An electron in a hexagonal nanocrystal with 13 facets

In nm, the crystal is cut out by z ≤ 2, x − z ≤ 4 and x + 2z ≤ 5, with their images under rotations by 60° about z. Bound the lowest eigenvalue λ of the continuum −∇² with hard walls, and the confinement energy 38.1λ/m meV for an effective mass of m = 0.13 electron masses.

Bounds are rounded outwards (lower ones down, upper ones up). Gaps, percentages and energies in meV come from the printed bounds.

facet | copies | corners | area | distance from (0, 0, −1/2) | copies×area/distance
z = 2 | 1 | (−1, −√3/3, 2), (0, −2√3/3, 2), (1, −√3/3, 2), (1, √3/3, 2), (0, 2√3/3, 2), (−1, √3/3, 2) | 2√3 | 5/2 | 4√3/5
x − z = 4 | 6 | (0, 0, −4), (13/3, 13√3/9, 1/3), (13/3, −13√3/9, 1/3) | 169√6/27 | 7√2/4 | 1352√3/63
x + 2z = 5 | 6 | (1, −√3/3, 2), (13/3, −13√3/9, 1/3), (13/3, 13√3/9, 1/3), (1, √3/3, 2) | 80√15/27 | 6√5/5 | 400√3/27

The volume is 5√3/3 + 1183√3/27 + 320√3/9 = 2188√3/27, and a ball of that volume has a lower level (Faber–Krahn), so λ ≥ 0.9495. A trial state that is constant on scaled copies of the surface gives λ ≤ π²Σ(area/distance)/(3×volume) ≈ π²×64.216/(3×140.36), at most 1.506.

The section at height z has the area S = 32√3 + 16√3 z + 2√3 z² for −4 ≤ z ≤ 1/3 and 50√3 − 40√3 z + 8√3 z² for 1/3 ≤ z ≤ 2. By Faber–Krahn in the plane it costs at least V = (2.4048255…)²π/S, so the lowest level of −f″ + Vf is a lower bound. With each slab's least V, integrate −f″ + Vf = 0.861f downwards from f(2) = 0:

down to z | largest S | V ≥ | −f′/f
1.6 | 11.22 | 1.61 | 2.60
1.2 | 23.42 | 0.775 | 1.25
0.8 | 40.05 | 0.453 | 0.719
0.4 | 61.11 | 0.297 | 0.375
0 | 65.05 | 0.279 | 0.117
−0.4 | 55.43 | 0.327 | −0.099
−0.8 | 44.89 | 0.404 | −0.298
−1.2 | 35.47 | 0.512 | −0.501
−1.6 | 27.16 | 0.668 | −0.726
−2 | 19.95 | 0.910 | −0.995
−2.4 | 13.86 | 1.31 | −1.34
−2.8 | 8.868 | 2.04 | −1.81
−3.2 | 4.988 | 3.64 | −2.28
−3.6 | 2.217 | 8.19 | −0.400
−4 | 0.5543 | 32.7 | 5.50

With no node, λ ≥ 0.861. Among states even under x → −x and y → −y, Liu's Crouzeix–Raviart bound (8647 faces) puts the first two levels above 1.04 and 2.2. Given the second, Lehmann–Goerisch turns each Ritz upper bound into a lower one, here with polynomials on 55 tetrahedra:

degree | functions | lower | upper | gap/upper | time
2 | 67 | 1.114 | 1.170 | 4.8% | 10 ms
3 | 232 | 1.1405 | 1.1448 | 0.38% | 30 ms
4 | 558 | 1.14246 | 1.14311 | 0.057% | 70 ms
6 | 1913 | 1.14279 | 1.14290 | 0.0096% | 0.4 s

With 1.14279 ≤ λ ≤ 1.14290, the energy is 334.925 to 334.958 meV, of which Faber–Krahn proves 83% and the slices 75%. The lowest level that is odd under x → −x lies in [2.0766, 2.0789], by the same method, so it is 273.64 to 274.36 meV higher.